Temple and Lehmann bounds for a Coulomb potential with a Gaussian core in the d wave

In the continuum in three dimensions, H = −½∇² + V(r) in atomic units, with V(r) = −1/r + 2e^(−r²). Bound the lowest level E with ℓ = 2, using N-term polynomials in r times r³ e^(−0.35r) or in r² times r³ e^(−0.015r²) as reduced radial functions. Errors are relative to the binding energy.

Bounds are rounded outwards (lower ones down, upper ones up). Errors and the gap come from the printed numbers.

Temple's bound, E ≥ ⟨H⟩ − σ²/(ρ − ⟨H⟩) with σ² = ⟨H²⟩ − ⟨H⟩², follows from (H − E)(H − ρ) ≥ 0. It needs a ρ above ⟨H⟩ and no higher than the rest of this sector's spectrum. Interval arithmetic shows V ≥ −1/r. That Coulomb potential, a constant plus ½[−b/r] with b = 2, adds ½[−b²/(2n + 6)²] to that constant for n nodes. It therefore has its second level at ½[−(2/8)²] ≈ −0.03125, so take ρ = −0.03125. For reference, node counting gives −0.05548019 < E < −0.05548018. The tables give the N-term Ritz upper bound, that state's variance and Temple bound, and Lehmann's lower bound. Brackets give errors from the middle of the node count's interval.

For u = r³ e^(−0.35r), Hu/u = 0.05/r − 0.06125 + 2e^(−r²). ⟨1/r⟩ = 7/60 ≈ 0.1166667 and ⟨e^(−r²)⟩ ≈ 0.00005685784, so ⟨H⟩ ≈ −0.05530295. The square is 0.0025/r² − 0.006125/r + 0.0037515625 + 0.2e^(−r²)/r − 0.245e^(−r²) + 4e^(−2r²), so ⟨H²⟩ ≈ 0.00004083333 − 0.00071458333 + 0.00375156250 + 0.00000756350 − 0.00001393017 + 0.00002829774 ≈ 0.0030997436 and σ² ≈ 0.000041327. Temple subtracts 0.000041327/0.024053 ≈ 0.001718.
With u normalized and ru added, the matrices of 1, H and H² are S ≈ [[1, 10], [10, 114.286]], H ≈ [[−0.055303, −0.562313], [−0.562313, −5.99967]] and G ≈ [[0.00309974, 0.0311091], [0.0311091, 0.33272]]. From the unrounded entries, Ritz's equation is λ² + 0.075162278λ + 0.0010922467 ≈ 0. Lehmann's bound, the best Temple bound in the span, is the root below ρ of det(G − ρH − λ(H − ρS)), here λ² − 0.015063875λ − 0.0039851427 ≈ 0.
N | Ritz | its σ² | its Temple bound | Lehmann
1 | −0.05530 (0.32%) | 0.0000413 | −0.0571 (2.9%) | −0.0571 (2.9%)
2 | −0.0554723 (0.014%) | 0.0000187 | −0.05625 (1.4%) | −0.05605 (1.0%)
3 | −0.0554723 (0.014%) | 0.0000185 | −0.05624 (1.4%) | −0.05605 (1.0%)
4 | −0.0554735 (0.012%) | 0.0000165 | −0.05616 (1.2%) | −0.05571 (0.41%)
6 | −0.0554757 (0.0081%) | 0.0000117 | −0.05596 (0.86%) | −0.055539 (0.11%)
8 | −0.0554776 (0.0047%) | 6.85×10⁻⁶ | −0.05577 (0.52%) | −0.055530 (0.090%)
At N = 8 (1.6 s), the Ritz state's innermost 1% of probability carries 97% of σ², and its outermost 1% carries under 1%.

For u = r³ e^(−0.015r²), Hu/u = −1/r + 0.105 − 0.00045r² + 2e^(−r²). ⟨1/r⟩ = 8√3/(75√π) ≈ 0.1042352, ⟨r²⟩ = 350/3 ≈ 116.6667 and ⟨e^(−r²)⟩ = 27√309/112550881 ≈ 4.216908×10⁻⁶, so ⟨H⟩ ≈ −0.0517268. The square is 1/r² − 0.21/r + 0.011025 + 0.0009r − 0.0000945r² + 0.0000002025r⁴ − 4e^(−r²)/r + 0.42e^(−r²) − 0.0018r²e^(−r²) + 4e^(−2r²), so ⟨H²⟩ ≈ 0.01200000 − 0.02188939 + 0.01102500 + 0.00938117 − 0.01102500 + 0.00354375 − 0.00001030 + 0.00000177 − 0.00000003 + 0.00000157 ≈ 0.00302854 and σ² ≈ 0.0003529. Temple subtracts 0.0003529/0.02048 ≈ 0.01723.
Adding r²u gives S ≈ [[1, 116.667], [116.667, 17500]], H ≈ [[−0.0517268, −6.04849], [−6.04849, −762.719]] and G ≈ [[0.00302854, 0.343227], [0.343227, 42.9466]]. From the unrounded entries, Ritz's equation is λ² + 0.0659888λ + 0.000737679 ≈ 0. Lehmann's is λ² + 0.0331885λ − 0.00236947 ≈ 0.
N | Ritz | its σ² | its Temple bound | Lehmann
1 | −0.0517 (6.8%) | 0.000353 | −0.0690 (24%) | −0.0690 (24%)
2 | −0.0517 (6.8%) | 0.000351 | −0.0689 (24%) | −0.0681 (23%)
3 | −0.0544 (1.9%) | 0.000203 | −0.0632 (14%) | −0.0604 (8.9%)
4 | −0.05449 (1.8%) | 0.000200 | −0.0631 (14%) | −0.0603 (8.7%)
6 | −0.05509 (0.70%) | 0.000130 | −0.0606 (9.2%) | −0.0581 (4.7%)
8 | −0.05529 (0.34%) | 0.0000871 | −0.0590 (6.3%) | −0.0570 (2.7%)
At N = 8 (70 ms), the Ritz state's innermost 1% of probability carries 62% of σ², and its outermost 1% carries 3%.

With ρ = −0.03125, the tables give at best −0.055530 ≤ E ≤ −0.0554776, a gap of 0.094%.